Ground-state phase diagram of the hard-core lattice gas on the Shastry–Sutherland lattice

The infinite Shastry–Sutherland lattice has sites (1,−2), (−2,−1), (2,1), (−1,2), repeated with periods (6,0) and (0,6), with metric R² = x² + y². Each site has an occupation n = 0 or 1, and H = Σ V nᵢnⱼ − Σ μ nᵢ, counting each pair once, with couplings labelled by symmetry class. No two particles may form a pair of class 1, 2, 3, 4, 5 or 6.

class | R² | example | pairs per site
1 | 8 | (4,−1) to (2,1) | 1/2
2 | 10 | (2,1) to (−1,2) | 2
3 | 20 | (−2,−1) to (2,1) | 1
4 | 32 | (1,−2) to (5,2) | 1/2
5 | 34 | (1,−2) to (−4,1) | 2
6 | 36 | (−4,1) to (2,1) | 2
7 | 58 | (−5,−2) to (2,1) | 2
9 | 72 | (1,−2) to (−5,4) | 1
9′ | 72 | (−5,−2) to (1,4) | 1

Bound the ground-state energy per site, E₀, for all real V₇, V₉, V₉′ and μ.

With spatial averages θ = ⟨n⟩ and P = ⟨nᵢnⱼ⟩, the energy per site is E = −μθ + 2V₇P₇ + V₉P₉ + V₉′P₉′. An inequality that holds in every state of a small cluster can be averaged over all the cluster's symmetry images. That makes it a linear constraint on these moments in any configuration, periodic or not. Below, a, b, c, … are the values on a cluster's sites, in order, and brackets give the classes of their pairs.

On the triangle a (1,−2), b (2,1), c (−5,4) [ab excluded; bc in class 7; ac in 9], the integer N = a+b−c has ⟨N⟩ = θ and ⟨N²⟩ = 3θ − 2P₇ − 2P₉, so N(N−1) ≥ 0 gives L₁ = θ − P₇ − P₉ ≥ 0.
On the 4-site cluster a (1,−2), b (4,−1), c (5,2), d (−2,5) [ab, ac, bc excluded; ad, cd in 7; bd in 9′], N = a+b+c−d has ⟨N⟩ = 2θ and ⟨N²⟩ = 4θ − 4P₇ − 2P₉′, so N(N−1) ≥ 0 gives L₂ = θ − 2P₇ − P₉′ ≥ 0.
On a (1,−2), b (8,1), c (−1,2), d (1,4) [ac, ad, cd excluded; ab, bd in 7; bc in a further class 11, with R² = 82], N = a−b+c+d has ⟨N⟩ = 2θ and ⟨N²⟩ = 4θ − 4P₇ − 2P₁₁, so N(N−1) ≥ 0 gives θ − 2P₇ − P₁₁ ≥ 0. On a (−4,1), b (2,1), c (5,2), d (−1,8) [ab, bc excluded; ad, bd in 7; cd in 9; ac in 11], N = a+b+c−d has ⟨N⟩ = 2θ and ⟨N²⟩ = 4θ − 4P₇ − 2P₉ + 2P₁₁, so N(N−1) ≥ 0 gives θ − 2P₇ − P₉ + P₁₁ ≥ 0. Adding these two cancels P₁₁ and leaves L₃ = 2θ − 4P₇ − P₉ ≥ 0.
On a (1,−2), b (−2,−1), c (4,−1), d (2,1), e (−1,2), f (5,2), g (1,4), k (−2,5), l (4,5) [ab, ac, ad, ae, af, ag, bc, bd, be, bg, bk, cd, ce, cf, cg, cl, de, df, dg, dk, dl, ef, eg, ek, el, fg, fl, gk, gl, kl excluded; ak, al, bf, fk in 7; bl in 9; ck in 9′], N = a+b+c+d+e+f+g+k+l has ⟨N⟩ = 9θ and ⟨N²⟩ = 9θ + 8P₇ + 2P₉ + 2P₉′, so (N−1)(N−2) ≥ 0 gives L₄ = 1 − 9θ + 4P₇ + P₉ + P₉′ ≥ 0.
On a (1,−2), b (−2,−1), c (−4,1), d (2,1), e (−1,2), f (5,2), g (1,4), k (−2,5), l (4,5), m (2,7), add these lines, whose means follow the arrows:
  −(a + b + d + e + f + g + k + l) → −8θ
  ak + al + bf + fk → 4P₇
  bl − cm → 0, in class 9
Over 21 allowed states the least sum is −1, so L₅ = 1 − 8θ + 4P₇ ≥ 0.
On a (2,−5), b (−1,−4), c (5,−4), d (1,−2), e (7,−2), f (−2,−1), g (4,−1), k (−4,1), l (2,1), m (8,1), o (−1,2), p (5,2), r (1,4), s (7,4), t (−2,5), u (4,5), add:
  −(a + b + m + s) − 3(e + f + o + r) − 4(d + g + l + p) → −32θ
  3fp + ap + dm − cf → 4P₇
  3er + am → 4P₉
  3ds + bp → 4P₉′
  2eo − (cr + ku) → 0, in a further class 10, with R² = 80
  2ef − 2st → 0, in class 11
  as + bm + fs − 3ck → 0, in a further class 13, with R² = 106
Over 92 allowed states the least sum is −4, so L₆ = 1 − 8θ + P₇ + P₉ + P₉′ ≥ 0.

These, with the obvious P₇ ≥ 0, P₉ ≥ 0 and P₉′ ≥ 0, enclose a polytope with 10 vertices. As E is linear, its least value at a vertex bounds E₀ from below.

vertex | k with Lₖ = 0 | θ | P₇ | P₉ | P₉′ | E
I | 1, 2, 3 | 0 | 0 | 0 | 0 | 0
II | 1, 2, 5 | 1/8 | 0 | 1/8 | 1/8 | (V₉ + V₉′ − μ)/8
III | 1, 4, 5 | 1/8 | 0 | 1/8 | 0 | (V₉ − μ)/8
IV | 2, 4, 5 | 1/8 | 0 | 0 | 1/8 | (V₉′ − μ)/8
V | 1, 2, 3, 4, 5, 6 | 3/20 | 1/20 | 1/10 | 1/20 | (2V₇ + 2V₉ + V₉′ − 3μ)/20
VI | 4 | 1/9 | 0 | 0 | 0 | −μ/9
VII | 2, 3, 6 | 2/15 | 1/15 | 0 | 0 | (2V₇ − 2μ)/15
VIII | 1, 3, 4, 6 | 1/7 | 1/21 | 2/21 | 0 | (2V₇ + 2V₉ − 3μ)/21
IX | 2, 4, 6 | 3/22 | 1/22 | 0 | 1/22 | (2V₇ + V₉′ − 3μ)/22
X | 4, 6 | 3/23 | 1/23 | 0 | 0 | (2V₇ − 3μ)/23

Periodic structures realize these:
I: the empty lattice.
II: particles only where x − y ≡ 1 mod 12 (8-site cell).
III: particles only where x − y ≡ 1, 11 mod 24 (16-site cell).
IV: particles only where 5x − y ≡ 1, 5 mod 24 (16-site cell).
V: particles only where 4x + y ≡ 0, 10 mod 15 (20-site cell).
VI: particles only at (−7,−4), (2,1), (10,5), (1,10), with periods (18,0), (0,18) (36-site cell).
VII: particles only at (−7,−10), (4,−7), (−5,−2), (2,1), (10,5), (−1,8), (8,13), (1,16), with periods (18,0), (0,30) (60-site cell).

No structure was found for VIII, IX or X, so the bounds do not meet everywhere. At μ = 34, V₇ = 5, V₉ = 6, V₉′ = 6, for example, X and VII give −4 ≤ E₀ ≤ −58/15, a gap of 3.4% of the range of the realized vertices' energies, −58/15 to 0. A structure found away from the vertices narrows this gap. A realized vertex is a ground state wherever no adjacent vertex (in brackets) is lower, for example:
V: 3μ ≥ 2V₇ + 2V₉ + V₉′ (I), V₉ + 3V₉′ + μ ≥ 4V₇ (II), V₉ + μ ≥ 4V₇ + 2V₉′ (III), 3V₉′ + μ ≥ 4V₇ + 4V₉ (IV), 2V₇ + μ ≥ 6V₉ + 3V₉′ (VII), 3μ ≥ 2V₇ + 2V₉ + 21V₉′ (VIII), 3μ ≥ 2V₇ + 22V₉ + V₉′ (IX).
VI: μ ≥ 0 (I), 9V₉ ≥ μ (III), 9V₉′ ≥ μ (IV), 9V₇ ≥ 2μ (X).
VII: μ ≥ V₇ (I), 6V₉ + 3V₉′ ≥ 2V₇ + μ (V), 10V₉ ≥ 4V₇ + μ (VIII), 15V₉′ ≥ 14V₇ + μ (IX), μ ≥ 16V₇ (X).

The last table starts from the box in which each moment has its own range, and admits the Lₖ by cluster size. It counts the region's vertices and those that a structure realizes. The searches whose results were kept took 0.2 s, with candidate clusters and inequalities already listed.

inequalities | vertices | realized | relative volume
none | 16 | 1 | 68100
up to 3 sites | 8 | 1 | 11300
up to 4 sites | 8 | 1 | 3470
up to 9 sites | 8 | 5 | 1.05
up to 10 sites | 8 | 6 | 1.01
up to 16 sites | 10 | 7 | 1.00